24 strictly correlated electrons in a dome-shaped dot

In the continuous plane, 24 electrons have a density ρ ∝ √(1 − r²/4) for r < 2. Pairs at distance d repel with w = 1/d. V is the least mean repulsion of any plan, a joint distribution of the 24 positions with density ρ.

Bounds on V and on integrals are rounded outwards (lower ones down, upper ones up), and percentages come from the printed numbers unless stated otherwise. The tangent's constant term is rounded down.

For a closed-form bound, project each position stereographically to a unit vector X in three dimensions, with r = 1 on the equator. Then 1/d = cc′/|X − X′| for c² = 2/(1 + r²). By its tangent in |X − X′|² near 1.45², 1/|X − X′| is at least 0.7064 + 0.328 X·X′. The pair sums are squares of Σc and ΣcX less self-terms, and a mean square is at least the squared mean. With ∫ρc ≥ 22.50, ∫ρc² ≤ 22.11 and |∫ρcX| ≥ 0.22, this gives V ≥ ½[0.7064(22.50² − 22.11) + 0.328(0.22² − 22.11)] ≥ 167.

Upper bounds. The mean number N(r) within r is 1, 2, … at r = 0.335, 0.475, 0.584, 0.677, 0.760, 0.836, 0.906, 0.973, 1.04, 1.10, 1.16, 1.22, 1.27, 1.33, 1.39, 1.44, 1.50, 1.55, 1.61, 1.67, 1.73, 1.80, 1.88. Cut ρ into 2400 thin annuli of equal weight, deal them into 100 equally likely configurations, optimize each one's angles and rotate it at random. Placing electrons at N(r) = t, 1 + t, 2 + t, … for 0 < t < 1 gives V ≤ 204.879, the zigzag t, 2 − t, 2 + t, 4 − t, 4 + t, … gives 204.781, and annealing the deal gives 204.588 (18 s).

Lower bounds. Suppose w ≥ g = u(r) + u(r′) + Σ_{l≤L} K_l(r, r′) cos lθ at all radii and mutual angles θ, where each kernel K_l is positive semidefinite. Summed over all pairs and self-pairs, its term is a sum of squared multipole moments, which average at least those of ρ (zero for l > 0). So V ≥ 23∫ρu + ½∬ρρK₀ − ½Σ∫ρK_l(r, r). A semidefinite program finds g in 22 radial splines, and interval arithmetic checks it everywhere, lowering it slightly where needed. Gaps to the best plan are relative to its repulsion:
L | unknowns | V ≥ | gap | time | g at r = r′ = 1.2
0 | 253 | 128.845 | 37% | 5 s | 0.417
1 | 506 | 168.808 | 17% | 6 s | 0.589 + 0.276 cos θ
2 | 759 | 186.048 | 9.1% | 6 s | 0.693 + 0.429 cos θ + 0.153 cos 2θ
3 | 1012 | 194.681 | 4.8% | 8 s | 0.764 + 0.533 cos θ + 0.238 cos 2θ + 0.091 cos 3θ
4 | 1265 | 199.269 | 2.6% | 8 s | 0.816 + 0.614 cos θ + 0.310 cos 2θ + 0.151 cos 3θ + 0.056 cos 4θ
6 | 1771 | 203.139 | 0.71% | 12 s | 0.886 + 0.732 cos θ + 0.406 cos 2θ + 0.232 cos 3θ + 0.127 cos 4θ + 0.062 cos 5θ + 0.024 cos 6θ
8 | 2277 | 204.220 | 0.18% | 19 s | 0.923 + 0.795 cos θ + 0.462 cos 2θ + 0.279 cos 3θ + 0.167 cos 4θ + 0.095 cos 5θ + 0.050 cos 6θ + 0.024 cos 7θ + 0.008 cos 8θ
12 | 3289 | 204.412 | 0.086% | 32 s | 0.937 + 0.819 cos θ + 0.483 cos 2θ + 0.299 cos 3θ + 0.185 cos 4θ + 0.111 cos 5θ + 0.063 cos 6θ + 0.033 cos 7θ + 0.016 cos 8θ + 0.007 cos 9θ + 0.002 cos 10θ
Terms of g under 0.0005 in size are left out.

So 204.412 ≤ V ≤ 204.588. What follows is uncertified. In the best plan, multipole fluctuations account for 3% of the unrounded gap (l = 1), 4% (l = 2), 3% (l = 3), 3% (l = 4) and 4% (l = 6). The rest is any other l, w − g on the plan's pairs, and discretization.

The bound's derivative approximates the Kantorovich potential v = δV/δρ; a trap −v would balance the repulsion. The last three columns are averages over the best plan, for an electron at r and for the count within r:
r | N(r) | ρ | v − v(1.9) | r² × outward force | distance to nearest neighbour | count's variance
0.15 | 0.20 | 2.9 | 10.2 | 0.02 | 0.62 | 0.2
0.26 | 0.61 | 2.8 | 10.0 | 0.12 | 0.60 | 0.2
0.6 | 3.17 | 2.7 | 9.09 | 1.37 | 0.63 | 0.4
0.81 | 5.66 | 2.6 | 8.15 | 3.37 | 0.62 | 1.0
0.99 | 8.26 | 2.5 | 7.12 | 6.06 | 0.63 | 1.0
1.1 | 10.02 | 2.4 | 6.41 | 8.28 | 0.64 | 0.6
1.3 | 13.47 | 2.2 | 4.91 | 13.84 | 0.66 | 0.6
1.4 | 15.26 | 2.0 | 4.08 | 16.70 | 0.67 | 1.2
1.6 | 18.82 | 1.7 | 2.36 | 21.57 | 0.72 | 1.3
1.7 | 20.49 | 1.5 | 1.53 | 23.23 | 0.75 | 1.2
1.9 | 23.27 | 0.89 | 0 | 25.54 | 0.81 | 0.3

How closely the rounded series for g follow w at r = r′ = 1.2 (rounded and not yet lowered, they can slightly exceed it):
θ | w | L = 1 | L = 2 | L = 4 | L = 12
15° | 3.192 | 0.856 | 1.240 | 1.812 | 2.456
30° | 1.610 | 0.828 | 1.141 | 1.475 | 1.601
45° | 1.089 | 0.784 | 0.996 | 1.087 | 1.085
60° | 0.833 | 0.727 | 0.831 | 0.789 | 0.833
75° | 0.684 | 0.660 | 0.672 | 0.628 | 0.686
90° | 0.589 | 0.589 | 0.540 | 0.562 | 0.590
105° | 0.525 | 0.518 | 0.449 | 0.523 | 0.524
120° | 0.481 | 0.451 | 0.402 | 0.477 | 0.482
150° | 0.431 | 0.350 | 0.398 | 0.411 | 0.431
180° | 0.417 | 0.313 | 0.417 | 0.417 | 0.417

Each program's dual is a relaxed pair distribution. In any plan 24 + 2⟨Σ_{i<j} cos lθ⟩ is a mean square, but these distributions need to keep it nonnegative only for l ≤ L:
l | L = 1 | L = 2 | L = 4 | L = 12 | plan
1 | 0.1 | 0.2 | 0.1 | 0.1 | 0.1
2 | −520 | 0.2 | 0.8 | 0.3 | 0.2
3 | 91 | −506 | 1.0 | 1.7 | 1.1
4 | 552 | 107 | 2.2 | 5 | 4
5 | −85 | 69 | −449 | 2.5 | 4
6 | −476 | 512 | 133 | 1.4 | 1.8